Is there a gap in a chain of 4 species with biased exchange?

Each site of an infinite chain has the states |0⟩, |1⟩, |2⟩, |3⟩, and H = Σhᵢ, where hᵢ acts on 2 consecutive sites as P₁ + P₂ + P₃ + P₄ + P₅ + P₆, with orthogonal projectors on
P₁: |01⟩ − 3|10⟩
P₂: |02⟩ − 4|20⟩
P₃: |03⟩ − 2|30⟩
P₄: 3|12⟩ − |21⟩
P₅: |13⟩ − 2|31⟩
P₆: |23⟩ − 3|32⟩
Bound Δ, the infimum of the positive spectrum over all finite defects and domain walls between zero-energy states.

All bounds are rounded outwards (lower ones down, upper ones up). The percentage after “at least” comes from the printed bounds, and is rounded down.

The moves conserve the counts N(1), N(2) and N(3). Up to period 3, the repeating patterns on which no term acts are 0, 1, 2 and 3.

Upper bounds. H maps a finite defect in such patterns only to other shapes and positions of it, and any positive level among these is at least Δ (z is the Bloch phase per step, tried at ±1). A search of hundreds of defects for low levels gave these examples:
- …000 2 000… only hops, in steps of 1. On it 17H = 17 − 4z − 4z⁻¹. At z = 1 this is 9/17.
- …000 1 000… only hops, in steps of 1. On it 10H = 10 − 3z − 3z⁻¹. At z = 1 this is 2/5.
- …000 3 000… only hops, in steps of 1. On it 5H = 5 − 2z − 2z⁻¹. At z = 1 this is 1/5.

On 3 sites, h₁+h₂ splits the strings on which it acts into connected classes:
001 010 100 (and 5 more with this spectrum): [[1,−3,0], [−3,10,−3], [0,−3,9]]/10, eigenvalues 0, 7/10, 13/10
002 020 200 (and 1 more with this spectrum): [[1,−4,0], [−4,17,−4], [0,−4,16]]/17, eigenvalues 0, 13/17, 21/17
003 030 300 (and 3 more with this spectrum): [[1,−2,0], [−2,5,−2], [0,−2,4]]/5, eigenvalues 0, 3/5, 7/5
012 021 102 120 201 210 (and 1 more with this spectrum): [[170,−51,−51,0,0,0], [−51,27,0,0,−40,0], [−51,0,163,−40,0,0], [0,0,−40,313,0,−51], [0,−40,0,0,177,−51], [0,0,0,−51,−51,170]]/170, eigenvalues 0, 7/10 (×2), 13/10 (×2), 2
013 031 103 130 301 310: [[3,−4,−3,0,0,0], [−4,10,0,0,−4,0], [−3,0,11,−4,0,0], [0,0,−4,10,0,−4], [0,−4,0,0,9,−3], [0,0,0,−4,−3,17]]/10, eigenvalues 0, 3/5 (×2), 7/5 (×2), 2
023 032 203 230 302 320: [[27,−51,−40,0,0,0], [−51,187,0,0,−68,0], [−40,0,194,−68,0,0], [0,0,−68,153,0,−51], [0,−68,0,0,146,−40], [0,0,0,−51,−40,313]]/170, characteristic polynomial x(x − 2)(425x² − 850x + 351)², eigenvalues 0, (85 − √1258)/85 (×2), (85 + √1258)/85 (×2), 2

Lower bounds. Let εₘ be the least nonzero level of m consecutive terms with open ends. Terms more than 1 apart commute, so their products are ≥ 0, and ‖h‖ ≤ 1. Squaring the block and adding its translates, as Knabe did, then gives Δ ≥ (mεₘ − 1)/(m − 1). Gosset and Mozgunov's weights j(m + 1 − j) on the terms give (35/32)(ε₅ − 1/7) at m = 5. A semidefinite program also finds a γ for which H² − γH splits into positive m-term pieces and positive distant products, so Δ ≥ γ.
m | largest matrix | εₘ ≥ | in the class of | Knabe | Gosset–Mozgunov | unknowns in the program | γ | seconds
2 | 6 | 0.5827 | 023 | 0.1654 | 0.1654 | 6 | 0.199999 | 0.06
3 | 24 | 0.4207 | 0233 | 0.131 | 0.167 | – | not run | 0.03
4 | 60 | 0.3434 | 02333 | 0.124 | 0.170 | – | not run | 0.07
5 | 180 | 0.3008 | 023333 | 0.126 | 0.172 | – | not run | 0.3

A short certificate, checked exactly, is M = {h₁,h₂} + ΣᵢΣ_P aᵢ(P) Pᵢ ≥ 0, where h = ΣP:
projector | a₁, a₂ | 1 − Σa
P₁, P₂, P₄ | 1/2, 3/10 | 1/5
P₃, P₅ | 2/5, 2/5 | 1/5
P₆ | 1/3, 7/15 | 1/5
The anticommutators have total weight 1 at distance 1, as in H², and farther terms commute and have products ≥ 0. So the translates of M add up to at most H² − (1/5)H, and Δ ≥ 1/5. On the tightest classes of connected states on which a term acts, M is
001 010 100 (and 3 more with this spectrum): [[3,−12,9], [−12,50,−42], [9,−42,45]]/100, characteristic polynomial x(5000x² − 4900x + 273), eigenvalues 0, 0.0593, 0.921
003 030 300 (and 3 more with this spectrum): [[2,−6,4], [−6,18,−12], [4,−12,8]]/25, eigenvalues 0 (×2), 28/25
013 031 103 130 301 310: [[17,−28,−27,12,16,0], [−28,72,12,0,−52,12], [−27,12,89,−60,0,16], [12,0,−60,72,12,−84], [16,−52,0,12,51,−57], [0,12,16,−84,−57,203]]/100, characteristic polynomial x²(25x − 28)(100x³ − 392x² + 327x − 6), eigenvalues 0 (×2), 0.0188, 28/25, 1.17, 2.73
023 032 203 230 302 320: [[224,−555,−480,240,306,0], [−555,2193,180,0,−1386,240], [−480,180,2364,−1470,0,306], [240,0,−1470,1309,180,−1587], [306,−1386,0,180,1101,−1200], [0,240,306,−1587,−1200,5805]]/2550, eigenvalues 0, 0.00619, 0.0130, 1.20, 1.22, …
123 132 213 231 312 321: [[203,−141,−72,36,36,0], [−141,258,27,0,−264,36], [−72,27,51,−72,0,36], [36,0,−72,154,27,−111], [36,−264,0,27,609,−180], [0,36,36,−111,−180,153]]/300, eigenvalues 0, 0.0506, 0.110, 0.878, 0.988, …

The certificate meets the last defect's level, so Δ = 1/5 exactly. The level ε₅ exceeds Δ by at least 50%.